A Peierls distortion of the extended Hubbard model on the two-leg ladder at n = 1

Spin-½ electrons move on an infinite one-dimensional lattice with sites A, B, C and D in each cell. Each cell's bonds, with the far end's cell offset in brackets, are of two types:
  α (legs): A–C, B–D, C–A(1), D–B(1), with t = 1, V = 0.5
  β (rungs): A–B, C–D, with t = 0.7, V = 0.35
Each site has three bonds.

  H = Σ_bonds [−t T_ij + V q_i q_j] + Σ_sites (U/2) q_i²,

with T_ij = Σ_σ (c†_iσ c_jσ + h.c.) and q_i = n_i − 1. Here U = 4. There is n = 1 electron per site, and e is the ground-state energy per site. A static distortion multiplies t by 1 + u on A–C and B–D, and by 1 − u on C–A(1) and D–B(1), at an elastic cost Ku² per site, with |u| ≤ 1. For which K does the minimum of Φ = e(u) + Ku² provably lie at u ≠ 0, and where?

Bounds on e, Φ and |u| are rounded outwards (lower ones down, upper ones up), and the limits on K down. Gaps come from the printed numbers.

Lower bounds come from Anderson's argument. In a symmetry-averaged state equivalent terms have equal means, so one cell of H has the same mean as any cluster operator h with the same total coefficient for each type of term. That mean is at least the lowest level of h over all particle numbers. All sites are equivalent. At u ≠ 0 only the symmetries that keep the distortion count, so some types split. The coefficients are optimized on the sites A0 C0 D0 A1, and then on A0 B0 C0 D0 A1 B1 C1 D1, there with T_ij and S_i·S_j allowed on further pairs (S_i the spin at i), in 2 s a point. Sites are named by position, so B1 is site B of cell 1. Upper bounds are from matrix-product states of bond dimension up to 56. The gap between the two is given relative to the energy 0.673 that the undistorted trial state gains over uncorrelated sites, filled at random so as to minimize just the on-site terms. These have energy 0.

At u = 0, with sites numbered from 1 as listed, the coefficients on four sites round to
  h = −4(T_12 + T_24)/2 − 1.4 T_23 + 0.5(q_1² + q_4²)/2 + 7.52 q_2² − 0.02 q_3² + 2(q_1 q_2 + q_2 q_4)/2 + 0.7 q_2 q_3.
With 0, 1, 2, … electrons the lowest levels are about 10.70, −0.51, −3.60, −3.697, −3.696, −3.697, −3.60, −0.51, 10.70. The proved minimum gives e ≥ −3.6968/4 ≥ −0.925.

At u = 0.5, the coefficients on four sites round to
  h = −3 T_12 − T_24 − 1.4 T_23 + 1.56 q_1² + 6.4 q_2² + 0.04 q_4² + q_1 q_2 + q_2 q_4 + 0.7 q_2 q_3.
The levels are about 10.70, 0.17, −4.14, −4.197, −4.198, −4.197, −4.14, 0.17, 10.70. The proved minimum gives e ≥ −4.1979/4 ≥ −1.050.

The table's other lower bounds, including all those on 8 sites, come from separate certificates that are not shown. Unless stated otherwise, what follows uses the better lower bound in each row.
u | lower bound, 4 sites | lower bound, 8 sites | upper bound | gap
0 | −0.925 | −0.768 | −0.673 | 14%
0.1 | −0.929 | −0.771 | – | –
0.2 | −0.942 | −0.790 | −0.718 | 11%
0.3 | −0.967 | −0.825 | −0.770 | 8.2%
0.4 | −1.003 | −0.872 | −0.832 | 5.9%
0.5 | −1.050 | −0.929 | −0.901 | 4.2%
0.6 | −1.106 | −0.994 | −0.976 | 2.7%
0.8 | −1.244 | −1.144 | −1.138 | 0.89%
1 | −1.410 | −1.316 | – | –

The lattice distorts if some trial state has Φ below the lower bound at u = 0:
  u = 0.2: −0.718 is too high
  u = 0.3: (−0.768 + 0.770)/0.3² proves it for K < 0.022
  u = 0.4: (−0.768 + 0.832)/0.4² proves it for K < 0.400
  u = 0.5: (−0.768 + 0.901)/0.5² proves it for K < 0.532
  u = 0.6: (−0.768 + 0.976)/0.6² proves it for K < 0.577
  u = 0.8: (−0.768 + 1.138)/0.8² proves it for K < 0.578
So u ≠ 0 for every K < 0.578. The bound from four sites would reach K < 0.332. If the trial energy at u = 0 were exact, the limit would be 1.125.

A symmetry reverses u, and e is concave in u since H is linear in it. So between grid points e lies above the chords of the lower bounds. At K = 0.46 the best trial state has Φ ≤ −1.138 + 0.46 × 0.8² ≤ −0.843.
range of u | slope of the chord | Φ is at least | verdict
0 to 0.1 | −0.03 | −0.769 | excluded
0.1 to 0.2 | −0.19 | −0.772 | excluded
0.2 to 0.3 | −0.35 | −0.784 | excluded
0.3 to 0.4 | −0.47 | −0.799 | excluded
0.4 to 0.5 | −0.57 | −0.814 | excluded
0.5 to 0.6 | −0.65 | −0.829 | excluded
0.6 to 0.8 | −0.75 | −0.850 | possible
0.8 to 1 | −0.86 | −0.858 | possible
Solving for the crossings, and rounding outwards, leaves 0.69 ≤ |u| ≤ 1.

At K = 0.32, u = 0.8 gives Φ ≤ −0.933, which leaves 0.77 ≤ |u| ≤ 1. At K = 0.9, u = 0.3 gives Φ ≤ −0.689, which leaves |u| ≤ 0.56. At K = 3, u = 0 gives Φ ≤ −0.673, which leaves |u| ≤ 0.2.